The minimal polynomial of six Majorana fermions with three couplings

The γᵢ are Hermitian, with γᵢγⱼ + γⱼγᵢ = 2δᵢⱼ, and act on 8 states, of both fermion parities. A string is a Hermitian product such as iγ₁γ₂, and squares to 1. Without writing a matrix, find the lowest eigenvalue E₀ of
  (a) H = −iγ₄γ₅ − 2γ₁γ₃γ₄γ₆ − γ₂γ₃γ₅γ₆
  (b) H = −3iγ₄γ₅ − γ₁γ₃γ₄γ₆ − 3γ₂γ₃γ₅γ₆
  (c) H = −3iγ₄γ₅ + γ₁γ₃γ₄γ₆ + γ₂γ₃γ₅γ₆
  (d) H = −2iγ₄γ₅ + γ₁γ₃γ₄γ₆ + γ₂γ₃γ₅γ₆

(a) In H², only commuting pairs leave cross terms:
  2(−2γ₁γ₃γ₄γ₆)(−γ₂γ₃γ₅γ₆) = 4γ₁γ₂γ₄γ₅
Multiplying on,
  H² = 6 + 4γ₁γ₂γ₄γ₅
  H³ = −6iγ₄γ₅ − 16γ₁γ₃γ₄γ₆ − 14γ₂γ₃γ₅γ₆ + 4iγ₁γ₂
  H⁴ = 52 + 48γ₁γ₂γ₄γ₅

Try H⁴ = a + bH + cH² + dH³. Four of the coefficients require
  γ₁γ₂γ₄γ₅: 4c = 48
  iγ₁γ₂: 4d = 0
  constant: a + 6c = 52
  iγ₄γ₅: −b − 6d = 0
The only solution is a = −20, b = 0, c = 12, d = 0, and it fits every string. No lower degree works, so the eigenvalues are exactly the roots of x⁴ − 12x² + 20 = (x² − 10)(x² − 2). The factor x² − 10 first vanishes at −√10 ≈ −3.16 and x² − 2 first vanishes at −√2 ≈ −1.41. The lowest root is −√10 ≈ −3.1623.

Dividing out that root leaves q(x) = x³ − √10 x² − 2x + 2√10, with q(E₀) = −16√10, and the projector on the lowest level is
  q(H)/q(E₀) = (1/4)[1 + (i√10/10)γ₄γ₅ + (3√10/10)γ₁γ₃γ₄γ₆ + (3√10/10)γ₂γ₃γ₅γ₆ + γ₁γ₂γ₄γ₅ − (i√10/10)γ₁γ₂].
Its trace is 8·(1/4) = 2, the number of ground states, and each coefficient in the bracket is that string's mean over them. As a check, ⟨H⟩ = −√10/10 − 2·(3√10/10) − 3√10/10 = −√10.

(b) The cross terms are
  2(−γ₁γ₃γ₄γ₆)(−3γ₂γ₃γ₅γ₆) = 6γ₁γ₂γ₄γ₅
Multiplying on,
  H² = 19 + 6γ₁γ₂γ₄γ₅
  H³ = −57iγ₄γ₅ − 37γ₁γ₃γ₄γ₆ − 63γ₂γ₃γ₅γ₆ + 18iγ₁γ₂
  H⁴ = 397 + 228γ₁γ₂γ₄γ₅

Try H⁴ = a + bH + cH² + dH³. Four of the coefficients require
  γ₁γ₂γ₄γ₅: 6c = 228
  iγ₁γ₂: 18d = 0
  constant: a + 19c = 397
  iγ₄γ₅: −3b − 57d = 0
The only solution is a = −325, b = 0, c = 38, d = 0, which fits every string and gives x⁴ − 38x² + 325 = (x − 5)(x + 5)(x² − 13). The factor x² − 13 first vanishes at −√13 ≈ −3.61. The lowest root is −5.

Now q(x) = x³ − 5x² − 13x + 65, with q(E₀) = −120, and
  q(H)/q(E₀) = (1/4)[1 + (3i/5)γ₄γ₅ + (4/5)γ₁γ₃γ₄γ₆ + (4/5)γ₂γ₃γ₅γ₆ + γ₁γ₂γ₄γ₅ − (3i/5)γ₁γ₂].
Its trace is 8·(1/4) = 2. As a check, ⟨H⟩ = −3·(3/5) − 4/5 − 3·(4/5) = −5.

(c) The cross terms are
  2(γ₁γ₃γ₄γ₆)(γ₂γ₃γ₅γ₆) = 2γ₁γ₂γ₄γ₅
Multiplying on,
  H² = 11 + 2γ₁γ₂γ₄γ₅
  H³ = −33iγ₄γ₅ + 13γ₁γ₃γ₄γ₆ + 13γ₂γ₃γ₅γ₆ + 6iγ₁γ₂
  H⁴ = 125 + 44γ₁γ₂γ₄γ₅

Try H⁴ = a + bH + cH² + dH³. Four of the coefficients require
  γ₁γ₂γ₄γ₅: 2c = 44
  iγ₁γ₂: 6d = 0
  constant: a + 11c = 125
  iγ₄γ₅: −3b − 33d = 0
The only solution is a = −117, b = 0, c = 22, d = 0, which fits every string and gives x⁴ − 22x² + 117 = (x − 3)(x + 3)(x² − 13). The lowest root is −√13 ≈ −3.6056.

Now q(x) = x³ − √13 x² − 9x + 9√13, with q(E₀) = −8√13, and
  q(H)/q(E₀) = (1/4)[1 + (3i√13/13)γ₄γ₅ − (2√13/13)γ₁γ₃γ₄γ₆ − (2√13/13)γ₂γ₃γ₅γ₆ + γ₁γ₂γ₄γ₅ − (3i√13/13)γ₁γ₂].
Its trace is 8·(1/4) = 2. As a check, ⟨H⟩ = −3·(3√13/13) − 2√13/13 − 2√13/13 = −√13.

(d) The cross terms are
  2(γ₁γ₃γ₄γ₆)(γ₂γ₃γ₅γ₆) = 2γ₁γ₂γ₄γ₅
Multiplying on,
  H² = 6 + 2γ₁γ₂γ₄γ₅
  H³ = −12iγ₄γ₅ + 8γ₁γ₃γ₄γ₆ + 8γ₂γ₃γ₅γ₆ + 4iγ₁γ₂
  H⁴ = 40 + 24γ₁γ₂γ₄γ₅

Try H⁴ = a + bH + cH² + dH³. Four of the coefficients require
  γ₁γ₂γ₄γ₅: 2c = 24
  iγ₁γ₂: 4d = 0
  constant: a + 6c = 40
  iγ₄γ₅: −2b − 12d = 0
The only solution is a = −32, b = 0, c = 12, d = 0, which fits every string and gives x⁴ − 12x² + 32 = (x − 2)(x + 2)(x² − 8). The lowest root is −2√2 ≈ −2.8284.

Now q(x) = x³ − 2√2 x² − 4x + 8√2, with q(E₀) = −16√2, and
  q(H)/q(E₀) = (1/4)[1 + (i√2/2)γ₄γ₅ − (√2/2)γ₁γ₃γ₄γ₆ − (√2/2)γ₂γ₃γ₅γ₆ + γ₁γ₂γ₄γ₅ − (i√2/2)γ₁γ₂].
Its trace is 8·(1/4) = 2. As a check, ⟨H⟩ = −2·(√2/2) − √2/2 − √2/2 = −2√2.